Three qubits, and one mode with anisotropic coupling

With Pauli matrices X, Y, Z and an untruncated oscillator a, in units of a's quantum,
H = 0.25(Z₁ + Z₂ + Z₃) + a†a + [(0.4(X₁ + X₃) + 0.2i(Y₁ + Y₃) − 0.8X₂ − 0.4iY₂)a† + h.c.].
Bound the ground energy E from below, by sums of squares and by constraints on the ground state's moments.

Bounds are rounded outwards (lower ones down, upper ones up). Gaps and percentages come from the printed numbers, unless stated otherwise.

H is real and commutes with Z₁Z₂Z₃(−1)^(a†a) and the relabelling (3 → 1, 1 → 3). A Ritz state with up to 16 quanta gives E ≤ −2.73825, which is S ≈ 1.99 below the uncoupled level at −0.750. Dropping the square A†A with A = 0.4(X₁ + X₃) + 0.2i(Y₁ + Y₃) − 0.8X₂ − 0.4iY₂ + a leaves −1.2 + 0.41(Z₁ + Z₃) + 0.89Z₂ + 0.64(X₁X₂ + X₂X₃) + 0.16(Y₁Y₂ + Y₂Y₃) − 0.32X₁X₃ − 0.08Y₁Y₃, so E ≥ −3.2811, a gap of 0.27 S.

Any other squares A†A may be dropped too, if what remains acts on the qubits alone. Letting A combine a, a† and qubit operators of the same symmetry gives −2.8225, closing 84% of that gap. Further terms in A, the best pair first, with the runners-up in brackets:
Z₂a and Z₂a†: −2.7822, 92% closed (in their place, the pair with X₁X₃a would reach about −2.7949 and that with Z₁Z₃a −2.7996).
X₁X₃a and X₁X₃a†: −2.7573, 96% closed (in their place, the pair with X₁Z₂X₃a would reach about −2.7573 and that with Z₁Z₃a −2.7812).
(i(X₁Y₂a + Y₂X₃a)) and (i(X₁Y₂a† + Y₂X₃a†)): −2.7476, 98% closed (in their place, the pair with (X₁X₂a + X₂X₃a) would reach about −2.7484 and that with (i(Y₁X₂Z₃a + Z₁X₂Y₃a)) −2.7567).
(Y₁Y₂Z₃a + Z₁Y₂Y₃a) and (Y₁Y₂Z₃a† + Z₁Y₂Y₃a†): −2.7451, 99% closed (in their place, the pair with Z₁Z₂Z₃a would reach about −2.7451 and that with Y₁Z₂Y₃a −2.7452).

Pruned and rounded, such a certificate is H = R + Σ Qᵢⱼvᵢ†vⱼ, with Q positive semidefinite and given by its lower triangle:
v = (X₁ + X₃, i(Y₁ + Y₃), X₂, iY₂, Z₁X₂ + X₂Z₃, a, a†, Z₂a, Z₂a†),
Q = [0.193; 0.008, 0.098; −0.246, 0.106, 0.512; 0.002, −0.19, −0.222, 0.422; 0.005, 0.097, 0.111, −0.192, 0.098; 0.369, 0.103, −0.398, −0.188, 0.098, 0.811; 0.031, −0.097, −0.164, 0.201, −0.098, −0.028, 0.108; −0.006, 0.053, 0.052, −0.131, 0.053, 0.054, −0.057, 0.05; 0.006, 0.053, 0.063, −0.107, 0.053, 0.057, −0.054, 0.028, 0.031].
Expanding reproduces H's terms with oscillators, for example:
X₁a: 0.369 + 0.031 = 0.4
iY₁a: −0.103 − 0.097 = −0.2
X₂a: −0.398 − 0.164 − 0.131 − 0.107 = −0.8
iY₂a: −0.052 + 0.063 + 0.188 + 0.201 = 0.4
a†a: 0.811 + 0.108 + 0.05 + 0.031 = 1
X₁Z₂a: −0.006 + 0.006 = 0
iY₁Z₂a: −0.053 + 0.053 = 0
Z₁X₂a: 0.098 − 0.098 = 0
iZ₁Y₂a: −0.053 + 0.053 = 0
a²: −0.028 + 0.028 = 0
What remains is R = −1.851 + 0.044(Z₁ + Z₃) − 0.086Z₂ + 0.298(X₁X₂ + X₂X₃) + 0.38(Y₁Y₂ + Y₂Y₃) − 0.384(Z₁Z₂ + Z₂Z₃) − 0.386X₁X₃ − 0.196(Y₁Y₃ + Z₁Z₃) − 0.01(X₁X₂Z₃ + Z₁X₂X₃), whose lowest eigenvalue gives E ≥ −2.841. This short version closes 81% of the first gap.

Allowing every A that is linear in the oscillator is the same as minimizing ⟨H⟩ over moments of degree 2 with all ⟨A†A⟩ ≥ 0, and gives −2.7447. An eigenstate also has ⟨[H, O]⟩ = 0, which that optimum violates. Of the most violated cases, these four gain most, with shares from unrounded bounds:
[H, X₁Y₂Y₃a] = −0.2iX₁Y₂ + 0.4iX₁Y₃ − 0.4Y₂Y₃ + 0.4iX₁Y₂Z₃ − 0.8iX₁Z₂Y₃ + 0.2Z₁Y₂Y₃ − 0.5i(X₁X₂Y₃a + X₁Y₂X₃a − Y₁Y₂Y₃a) − X₁Y₂Y₃a + 0.8i(X₁Y₂Z₃a² + X₁Y₂Z₃a†a) − 1.6i(X₁Z₂Y₃a² + X₁Z₂Y₃a†a) − 0.4(Z₁Y₂Y₃a² − Z₁Y₂Y₃a†a) has the mean −0.040. Imposed alone, it closes 5.5% of what is left.
[H, X₁X₂X₃a] = −0.4(X₁X₂ + X₂X₃) + 0.8X₁X₃ + 0.2(X₁X₂Z₃ + Z₁X₂X₃) − 0.4X₁Z₂X₃ − X₁X₂X₃a + 0.5i(X₁X₂Y₃a + X₁Y₂X₃a + Y₁X₂X₃a) − 0.4(X₁X₂Z₃a² − X₁X₂Z₃a†a + Z₁X₂X₃a² − Z₁X₂X₃a†a) + 0.8(X₁Z₂X₃a² − X₁Z₂X₃a†a) has the mean 0.027. Imposed alone, it closes 5.2% of what is left.
[H, Y₁X₂Y₃a] = −0.2i(Y₁X₂ + X₂Y₃) + 0.8Y₁Y₃ + 0.4i(Y₁X₂Z₃ + Z₁X₂Y₃) − 0.4Y₁Z₂Y₃ − 0.5i(X₁X₂Y₃a + Y₁X₂X₃a − Y₁Y₂Y₃a) − Y₁X₂Y₃a + 0.8i(Y₁X₂Z₃a² + Y₁X₂Z₃a†a + Z₁X₂Y₃a² + Z₁X₂Y₃a†a) + 0.8(Y₁Z₂Y₃a² − Y₁Z₂Y₃a†a) has the mean −0.045. Imposed alone, it closes 4.8% of what is left.
[H, X₁Z₃a] = −0.4Z₃ − 0.2(X₁X₃ − Z₁Z₃) − 0.4iX₁Y₃ + 0.8X₁X₂Z₃ + 0.4iX₁Y₂Z₃ − X₁Z₃a + 0.5iY₁Z₃a + 0.4(X₁X₃a² − X₁X₃a†a − Z₁Z₃a² + Z₁Z₃a†a) − 0.8i(X₁Y₃a² + X₁Y₃a†a) has the mean 0.024. Imposed alone, it closes 3.7% of what is left.
A ground state has ⟨O†[H, O]⟩ ≥ 0 as well, since O cannot lower its energy. One case limits the fourth moment:
O = a²: ⟨0.8(X₁a†²a + X₃a†²a) + 0.4i(Y₁a†²a + Y₃a†²a) − 1.6X₂a†²a − 0.8iY₂a†²a + 2a†²a²⟩ ≤ 0.

In the table O runs over the products whose commutator fits the degree, and ⟨Oᵢ†[H, Oⱼ]⟩ is a positive matrix. A row keeps the bound from a subset of its constraints if that came out higher.
constraints | moments | lower bound | gap/S | time
degree 2: squares | 67 | −2.7447 | 0.0032 | 10 ms
and [H, O] | 67 | −2.7399 | 8.3e-4 | 20 ms
and O†[H, O] | 67 | −2.7399* | 8.3e-4 | 70 ms
degree 4: squares alone | 161 | −2.7447 | 0.0032 | 0.1 s
and O†[H, O] for O = a² | 161 | −2.7416 | 0.0017 | 60 ms
and [H, O] | 161 | −2.73885 | 3.0e-4 | 70 ms
and O†[H, O] | 161 | −2.73885* | 3.0e-4 | 1 s
*Proved, but the solver was too inaccurate to tell whether these constraints give more.
Squares of degree 4 alone gain nothing, as their quartic terms cannot cancel. The solver's residuals are bounded with the ground state's ‖aᵏψ‖ ≤ 2.4ᵏ, which follows from taking those powers for O.

With ⟨H⟩ held below the Ritz bound, the sixth row encloses these moments of the equal mixture of ground states:
moment | first row's optimum (uncertified) | proved
⟨Z₁⟩ | −0.278 | [−0.276, −0.269]
⟨Z₂⟩ | −0.178 | [−0.178, −0.174]
⟨X₁a⟩ | −1.434 | [−1.44, −1.42]
⟨iY₁a⟩ | 0.130 | [0.119, 0.125]
⟨X₂a⟩ | 1.459 | [1.44, 1.46]
⟨iY₂a⟩ | −0.130 | [−0.128, −0.122]
⟨a²⟩ | 2.210 | [2.19, 2.22]
⟨a†a⟩ | 2.276 | [2.23, 2.27]